Casimir bounds for a Heisenberg magnet on a strip of four triangles

Site i has spin sᵢ and spin vector Sᵢ (ħ = 1). Enclose the lowest eigenvalue E₀ of
  (a) H = S₁·S₂ + S₁·S₃ + S₂·S₃ + S₂·S₄ + S₃·S₄ + S₃·S₅ + S₄·S₅ + S₄·S₆ + S₅·S₆, with spin 3/2 on sites 1, 3, 4 and 6; 1/2 on sites 2 and 5
  (b) H = 3S₁·S₂ + 3S₁·S₃ + 3S₂·S₃ + 2S₂·S₄ + 2S₃·S₄ + 3S₃·S₅ + S₄·S₅ + 3S₄·S₆ + 3S₅·S₆, with all spins 1/2

Bounds are rounded outwards (lower ones down, upper ones up). Percentages come from the rounded numbers as printed.

(a) Giving each term its own lowest eigenvalue, E₀ ≥ −75/4. Larger blocks can do better, and the addition of angular momenta solves some of them.

If the spins of two groups of sites add up to p ≥ q, the scalar product of their spin vectors is at least −q(p + 1). Allowing stars (a site with some of its neighbours), write H as the sum of the left sides in
  (1/2)S₁·(S₂ + S₃) ≥ −(1/2)·(3/2)·3 = −9/4
  (1/2)S₂·(S₁ + S₃ + S₄) ≥ −(1/2)·(1/2)·(11/2) = −11/8
  (1/2)S₃·(S₁ + S₂ + S₄ + S₅) ≥ −(1/2)·(3/2)·5 = −15/4
  (1/2)S₄·(S₂ + S₃ + S₅ + S₆) ≥ −15/4
  (1/2)S₅·(S₃ + S₄ + S₆) ≥ −11/8
  (1/2)S₆·(S₄ + S₅) ≥ −9/4
The shared terms add up: 1/2 + 1/2 = 1 for S₁·S₂, S₁·S₃, S₂·S₃, S₂·S₄, S₃·S₄, S₃·S₅, S₄·S₅, S₄·S₆, S₅·S₆. So E₀ ≥ −59/4 = −14.75.

Over all pairs of a group with total spin S, Σ Sᵢ·Sⱼ = [S(S+1) − Σ sᵢ(sᵢ+1)]/2. Allowing fully connected groups, write H as the sum of the left sides in
  (1/2)S₃·S₅ ≥ −(1/2)·(1/2)·(5/2) = −5/8
  (1/2)S₂·(S₁ + S₄) ≥ −(1/2)·(1/2)·4 = −1
  (1/2)S₃·(S₁ + S₄ + S₅) ≥ −(1/2)·(3/2)·(9/2) = −27/8
  (1/2)[S₁·S₂ + S₁·S₃ + S₂·S₃] ≥ (1/2)(3/4 − 2·(15/4) − 3/4)/2 = −15/8
  (1/2)[S₂·S₃ + S₂·S₄ + S₃·S₄] ≥ (1/2)(3/4 − 3/4 − 2·(15/4))/2 = −15/8
  S₄·S₅ + S₄·S₆ + S₅·S₆ ≥ (3/4 − 2·(15/4) − 3/4)/2 = −15/4
Here 1/2 + 1/2 = 1 for S₃·S₅, S₁·S₂, S₂·S₄, S₁·S₃, S₃·S₄, S₂·S₃. So E₀ ≥ −25/2 = −12.5. Allowing bipartite blocks (two groups with every bond between them) gains nothing.

For an upper bound, take the state with
  S₂ + S₃ + S₆ (spin 7/2) and S₁ + S₄ + S₅ (spin 7/2) coupled to spin 0, with scalar product −63/4
In a group of sites at its largest spin p, Sᵢ acts as sᵢ/p times the group's spin, and an inner bond gives sᵢsⱼ. This gives ⟨H⟩ = −27/28 − 81/28 + 3/4 − 27/28 − 81/28 − 27/28 + 3/4 − 81/28 − 27/28 = −309/28 ≤ −11.0357.

Hence −12.5 ≤ E₀ ≤ −11.0357, a gap of 13% of the trial energy's depth below the spectrum's mean (at 0). Numerically (uncertified) E₀ ≈ −11.3242, so the lower bound has 80% of the slack.

(b) Term by term, E₀ ≥ −69/4.

Allowing stars, write H as the sum of the left sides in
  S₄·S₆ ≥ −(1/2)·(3/2) = −3/4
  (3/2)S₁·(S₂ + S₃) ≥ −(3/2)·(1/2)·2 = −3/2
  (3/2)S₂·(S₁ + S₃ + S₄) ≥ −(3/2)·(1/2)·(5/2) = −15/8
  (3/2)S₃·(S₁ + S₂ + S₄ + S₅) ≥ −(3/2)·(1/2)·3 = −9/4
  (1/2)S₄·(S₂ + S₃ + S₅ + S₆) ≥ −(1/2)·(1/2)·3 = −3/4
  S₅·(S₃ + S₆) ≥ −(1/2)·2 = −1
  (1/2)S₅·(S₃ + S₄ + S₆) ≥ −5/8
  (3/2)S₆·(S₄ + S₅) ≥ −3/2
Here 1 + 1/2 + 3/2 = 3 for S₄·S₆, S₅·S₆; 3/2 + 3/2 = 3 for S₁·S₂, S₁·S₃, S₂·S₃; 3/2 + 1/2 = 2 for S₂·S₄, S₃·S₄; 3/2 + 1 + 1/2 = 3 for S₃·S₅; 1/2 + 1/2 = 1 for S₄·S₅. So E₀ ≥ −41/4 = −10.25.

Allowing fully connected groups, write H as the sum of the left sides in
  S₃·S₅ ≥ −3/4
  2S₄·(S₂ + S₃ + S₆) ≥ −2·(1/2)·(5/2) = −5/2
  2S₅·(S₃ + S₆) ≥ −2·(1/2)·2 = −2
  3[S₁·S₂ + S₁·S₃ + S₂·S₃] ≥ 3(3/4 − 3·(3/4))/2 = −9/4
  S₄·S₅ + S₄·S₆ + S₅·S₆ ≥ (3/4 − 3·(3/4))/2 = −3/4
Here 1 + 2 = 3 for S₃·S₅; 2 + 1 = 3 for S₄·S₆, S₅·S₆. So E₀ ≥ −33/4 = −8.25. Allowing bipartite blocks gains nothing.

For an upper bound, take a + 2b + c, where a = (1,2)(3,4)(5,6), b = (1,2)(3,5)(4,6), c = (1,3)(2,4)(5,6) are products of singlets (↑↓ − ↓↑)/√2. Between two of them, Sᵢ·Sⱼ is −3/4 or 3/4 times the overlap if their bonds link i to j in an odd or even number of steps, and otherwise 0. So
  ⟨a|H|a⟩ = (3/4)(−3 − 2 − 3) = −6
  ⟨a|b⟩ = 1/2, ⟨a|H|b⟩ = (3/8)(−3 − 2 − 3 + 1 − 3 − 3) = −39/8
  ⟨a|c⟩ = 1/2, ⟨a|H|c⟩ = (3/8)(−3 − 3 + 3 − 2 − 2 − 3) = −15/4
  ⟨b|H|b⟩ = (3/4)(−3 − 3 − 3) = −27/4
  ⟨b|c⟩ = 1/4, ⟨b|H|c⟩ = (3/16)(−3 − 3 + 3 − 2 − 2 − 3 + 1 − 3 − 3) = −45/16
  ⟨c|H|c⟩ = (3/4)(−3 − 2 − 3) = −6
and ⟨H⟩ = [−6 + 4·(−39/8) + 2·(−15/4) + 4·(−27/4) + 4·(−45/16) − 6]/[1 + 4·(1/2) + 2·(1/2) + 4 + 4·(1/4) + 1] = −7.725.

Hence −8.25 ≤ E₀ ≤ −7.725, a gap of 6.8% of the trial energy's depth below the spectrum's mean (at 0). Numerically E₀ ≈ −7.7950, so the lower bound has 87% of the slack.